Charge transfer with five strictly correlated electrons on 9 sites of a simple cubic lattice

A finite lattice model has five electrons, at most one per site. The sites are A (0,0,0), B (0,1,0), C (1,1,0), D (0,2,0), E (1,2,0), F (0,1,1), G (1,1,1), H (0,2,1), J (1,2,1). The Coulomb pair energy 60/r is rounded to w = 60, 42, 35, 30, 27, 24 at squared distances r² = 1, 2, 3, 4, 5, 6. For 0 ≤ x ≤ 0.6 the mean occupations are ρ = A 0.9 − x, B 0.4 + x, C 0.4, D 0.4, E 0.6, F 0.1 + x, G 0.2 + x, H 1 − x, J 1 − x. A plan is a mixture of configurations (lists of occupied sites) with these means, and V(x) is the least mean repulsion of any plan.

The pair energies are
   B  C  D  E  F  G  H  J
A 60 42 30 27 42 35 27 24
B    60 60 42 60 42 42 35
C       42 60 42 60 35 42
D          60 42 35 60 42
E             35 42 42 60
F                60 60 42
G                   42 60
H                      60

Lower bounds. For a potential u on the sites, let c be the least of repulsion minus summed u over the 126 configurations. Averaging over a plan gives V(x) ≥ c + Σ u_i ρ_i(x), a line of slope u_B + u_F + u_G − u_A − u_H − u_J. Each u below is optimal at the stated x, and a configuration that attains c is in brackets.
1. At x = 0, u = (0, 48, 48, 47, 62, 48, 48, 62, 66) has c = 401 − 220 = 181 (ABEGH) and Σuρ = 236.8 + 16x, so V ≥ 417.8 + 16x.
2. At x = 0.6, u = (0, 77, 66, 41, 41, 66, 77, 30, 41) has c = 401 − 225 = 176 (ABEGH) and Σuρ = 191.2 + 149x, so V ≥ 367.2 + 149x.
3. Lines 1 and 2 cross at x ≈ 0.38, where u = (0, 77, 66, 66, 66, 66, 55, 77, 66) has c = 401 − 275 = 126 (ABEGH) and Σuρ = 283.8 + 55x, so V ≥ 409.8 + 55x.
4. Lines 1 and 3 cross at x ≈ 0.21, where u = (0, 74, 59, 66, 66, 59, 48, 73, 66) has c = 401 − 261 = 140 (ABEGH) and Σuρ = 273.7 + 42x, so V ≥ 413.7 + 42x.
5. Lines 2 and 3 cross at x ≈ 0.45, where u = (0, 77, 66, 66, 66, 66, 77, 55, 66) has c = 401 − 275 = 126 (ABEGH) and Σuρ = 266.2 + 99x, so V ≥ 392.2 + 99x.
6. Lines 1 and 4 cross at x ≈ 0.16, where u = (0, 59, 59, 58, 73, 59, 48, 73, 66) has c = 401 − 253 = 148 (ABEGH) and Σuρ = 268.7 + 27x, so V ≥ 416.7 + 27x.

Upper bounds. At both ends, and wherever the highest line changes, a plan attains it:
x = 0: 0.4 ACDHJ + 0.3 ABEHJ + 0.1 AEFHJ + 0.1 AEGHJ + 0.1 BEGHJ costs 0.4·404 + 0.3·419 + 0.1·419 + 0.1·419 + 0.1·467 = 417.8.
Lines 1 and 6, x = 1.1/11 = 0.1: 0.3 ACDHJ + 0.2 ABEHJ + 0.2 BEGHJ + 0.1 ABEGH + 0.1 ACDFJ + 0.1 AEFHJ costs 0.3·404 + 0.2·419 + 0.2·467 + 0.1·401 + 0.1·390 + 0.1·419 = 419.4.
Lines 6 and 4, x = 3/15 = 0.2: 0.2 ABEGH + 0.2 ACDFJ + 0.2 ACDHJ + 0.2 BEGHJ + 0.1 ABEHJ + 0.1 BEFHJ costs 0.2·401 + 0.2·390 + 0.2·404 + 0.2·467 + 0.1·419 + 0.1·478 = 422.1.
Lines 4 and 3, x = 3.9/13 = 0.3: 0.3 ABEGH + 0.3 ACDFJ + 0.2 BEGHJ + 0.1 BCDHJ + 0.1 BEFHJ costs 0.3·401 + 0.3·390 + 0.2·467 + 0.1·478 + 0.1·478 = 426.3.
Lines 3 and 5, x = 17.6/44 = 0.4: 0.3 ABEGH + 0.2 ACDFJ + 0.2 BCDFJ + 0.2 BEGHJ + 0.1 BEFGH costs 0.3·401 + 0.2·390 + 0.2·467 + 0.2·467 + 0.1·467 = 431.8.
Lines 5 and 2, x = 25/50 = 0.5: 0.3 ABEGH + 0.2 BCDFJ + 0.2 BEFGH + 0.1 ACDFJ + 0.1 BCDGJ + 0.1 BEFGJ costs 0.3·401 + 0.2·467 + 0.2·467 + 0.1·390 + 0.1·478 + 0.1·478 = 441.7.
x = 0.6: 0.3 ABEGH + 0.2 BCDFJ + 0.2 BCFGJ + 0.2 BDEFG + 0.1 BEFGH costs 0.3·401 + 0.2·467 + 0.2·503 + 0.2·478 + 0.1·467 = 456.6.
Mixing neighbouring plans attains it in between, so V is exact throughout. Its greatest sag below its end-to-end chord is 11.87, and relative to that the largest gap was 58% with 2 lines, 20% with 3 or 4 and 5.3% with 5.

At a kink two potentials are optimal, so their difference stops a combination of counts n from fluctuating:
x | slope | in every optimal plan
0.1 | 16 → 27 | n(AGJ) = 2
0.2 | 27 → 42 | 15n(B) + 8n(D) − 7n(E) = 8, and also n(BD) = 1
0.3 | 42 → 55 | 7n(CFG) + 4n(H) + 3n(B) = 14, and also n(BCFG) = 2
0.4 | 55 → 99 | n(G) − n(H) = 0
0.5 | 99 → 149 | n(DEHJ) = 2
For any bias b between 99 and 149, V(x) − bx is least at x = 0.5.